Effective mass along ∇z from the ground state's density, in a tetragonal lattice with space group P4̄b2

In the infinite continuum, H = −∇² + (∇²√ρ)/√ρ has ground state √ρ, where

ρ = 1 − 0.3 C₁ + 0.3 C₂ + 0.3 C₃
C₁ = cos z
C₂ = cos 2x sin z − cos 2y sin z
C₃ = sin 2x sin y cos z − sin x sin 2y cos z

The coordinates are the phases of the reciprocal basis vectors, in which ∇² = ∂x² + ∂y² + 0.75∂z². For small k along ∇z the lowest band is φ|k|². Bound φ = m/m*, which is also a mean-field condensate's superfluid fraction at this density.

Bounds are rounded outwards (lower ones down, upper ones up). Percentages come from the printed numbers.

For periodic u, the state √ρ exp(iκ(z + u)) has energy κ²J, where J = ⟨ρ|∇(z + u)|²⟩ is a mean over the cell. The best u is exact to order κ², so φ = min J/0.75. Subdividing the cell proves 0.23 ≤ ρ ≤ 1.77, so φ ≥ 0.23. By Cauchy–Schwarz, any conserved current also gives a lower bound. A uniform one gives φ ≥ 1/⟨1/ρ⟩ ≥ 0.86, and straight streamlines (Leggett) the mean of each line's harmonic mean, φ ≥ 0.87. At fixed z, ρ averages to 1 − 0.3 cos z, so the best u(z) gives the harmonic mean of that, φ ≤ 0.954.

Any u has a residual r = ∇·ρ∇(z + u), and correcting it would lower J by exactly ⟨r (−∇·ρ∇)⁻¹ r⟩. Replacing ρ there by its extremes puts the minimum between J − R/0.23 and J − R/1.77, where R = ⟨r (−∇²)⁻¹ r⟩. These 20 waves are needed, with −∇²f = tf:

wave | t | mean square
f₁ = sin z | 0.75 | 1/2
f₂ = cos 2x cos z − cos 2y cos z | 4.75 | 1/2
f₃ = sin 2x sin y sin z − sin x sin 2y sin z | 5.75 | 1/4
f₄ = sin 2z | 3 | 1/2
f₅ = cos 2x − cos 2y | 4 | 1
f₆ = sin 2x sin y + sin x sin 2y | 5 | 1/2
f₇ = cos x cos y sin 2z | 5 | 1/8
f₈ = cos 2x cos 2z − cos 2y cos 2z | 7 | 1/2
f₉ = cos 2x sin 2z + cos 2y sin 2z | 7 | 1/2
f₁₀ = sin 2x sin y cos 2z + sin x sin 2y cos 2z | 8 | 1/4
f₁₁ = sin 2x sin y sin 2z − sin x sin 2y sin 2z | 8 | 1/4
f₁₂ = cos 2x cos 2y sin 2z | 11 | 1/8
f₁₃ = sin 3x sin 2y + sin 2x sin 3y | 13 | 1/2
f₁₄ = cos 3x cos y sin 2z + cos x cos 3y sin 2z | 13 | 1/4
f₁₅ = sin 3x sin 2y cos 2z + sin 2x sin 3y cos 2z | 16 | 1/4
f₁₆ = sin 4x sin y + sin x sin 4y | 17 | 1/2
f₁₇ = cos 4x sin 2z + cos 4y sin 2z | 19 | 1/2
f₁₈ = sin 4x sin y cos 2z + sin x sin 4y cos 2z | 20 | 1/4
f₁₉ = cos 3x cos 3y sin 2z | 21 | 1/8
f₂₀ = cos 4x cos 2y sin 2z + cos 2x cos 4y sin 2z | 23 | 1/4

∇z·∇C₁ = −0.75 f₁, ∇z·∇C₂ = 0.75 f₂ and ∇z·∇C₃ = −0.75 f₃. So u = 0 has r = 0.225 f₁ + 0.225 f₂ − 0.225 f₃ and R = 0.225²×(1/2)/0.75 + 0.225²×(1/2)/4.75 + 0.225²×(1/4)/5.75 ≈ 0.04128, giving 0.760 ≤ φ ≤ 0.969, which gains nothing from below. Next vary u in f₁, f₂ and f₃.

−∇·(C₁∇f₁) = (3/4) f₄
−∇·(C₂∇f₁) = −(3/4) f₈
−∇·(C₃∇f₁) = (3/4) f₁₁
−∇·(C₁∇f₂) = 2 f₅ + (11/4) f₈
−∇·(C₂∇f₂) = (3/4) f₄ − (11/2) f₁₂ + (19/8) f₁₇
−∇·(C₃∇f₂) = (1/2) f₆ + (7/8) f₁₀ − (3/2) f₁₃ − (15/8) f₁₅ + 2 f₁₆ + (19/8) f₁₈
−∇·(C₁∇f₃) = (13/4) f₁₁
−∇·(C₂∇f₃) = (3/4) f₆ − (9/8) f₁₀ − (7/4) f₁₃ + (17/8) f₁₅ + (9/4) f₁₆ − (21/8) f₁₈
−∇·(C₃∇f₃) = (3/8) f₄ − (5/8) f₇ − (7/16) f₉ + (13/8) f₁₄ − (19/16) f₁₇ − (21/8) f₁₉ + (23/16) f₂₀

With coefficients c₁, c₂ and c₃, J = 0.75 − 0.225 c₁ − 0.225 c₂ + 0.1125 c₃ + 0.375 c₁² + 2.375 c₂² + 1.4375 c₃². Near its minimum, u = 0.3 f₁ + 0.05 f₂ − 0.04 f₃ has J ≈ 0.7087 and
r = −0.0125 f₂ + 0.005 f₃ + 0.06075 f₄ + 0.03 f₅ + 0.0015 f₆ − 0.0075 f₇ + 0.10875 f₈ − 0.00525 f₉ − 0.026625 f₁₀ − 0.1065 f₁₁ + 0.0825 f₁₂ + 0.0015 f₁₃ + 0.0195 f₁₄ + 0.053625 f₁₅ − 0.003 f₁₆ − 0.049875 f₁₇ − 0.067125 f₁₈ − 0.0315 f₁₉ + 0.01725 f₂₀.
Then R ≈ 0.00234 (its largest parts being 36% from f₈, 26% from f₄ and 15% from f₁₁), so 0.931 ≤ φ ≤ 0.944. The best u has the symmetry of ∇z·∇ρ, and all such waves up to a cutoff give:

symmetrized waves in u | J/0.75 ≤ | φ ≥ | φ ≤ | width/(1 − φ) | time
10 with t ≤ 5.75 | 0.9439 | 0.9350 | 0.9427 | 13% | 1 ms
22 with t ≤ 10.75 | 0.9421 | 0.9399 | 0.9418 | 3.2% | 1 ms
49 with t ≤ 18.75 | 0.9418 | 0.9405 | 0.9417 | 2.0% | 5 ms
113 with t ≤ 32 | 0.941407 | 0.941315 | 0.941395 | 0.14% | 4 ms
250 with t ≤ 55 | 0.9413780 | 0.9413666 | 0.9413765 | 0.017% | 6 ms
447 with t ≤ 81.75 | 0.9413746 | 0.9413725 | 0.9413744 | 0.0032% | 17 ms

So 1.0622766 ≤ m*/m ≤ 1.0622788. Second order in ρ − 1 gives 1 − 0.04128/0.75, which is provably too high, by about 6.1% of 1 − φ. Along ∇x, φ lies in [0.9687, 0.9688], so that direction is lighter.

Changing the modulation gives:

ρ | second order | certified φ
1 − 0.15 C₁ + 0.15 C₂ + 0.15 C₃ | 0.9862 | [0.9860, 0.9861]
1 + 0.3 C₂ + 0.3 C₃ | 0.9900 | [0.9895, 0.9896]
1 − 0.3 C₁ + 0.3 C₃ | 0.9521 | [0.9502, 0.9503]
1 − 0.3 C₁ + 0.3 C₂ | 0.9479 | [0.9454, 0.9455]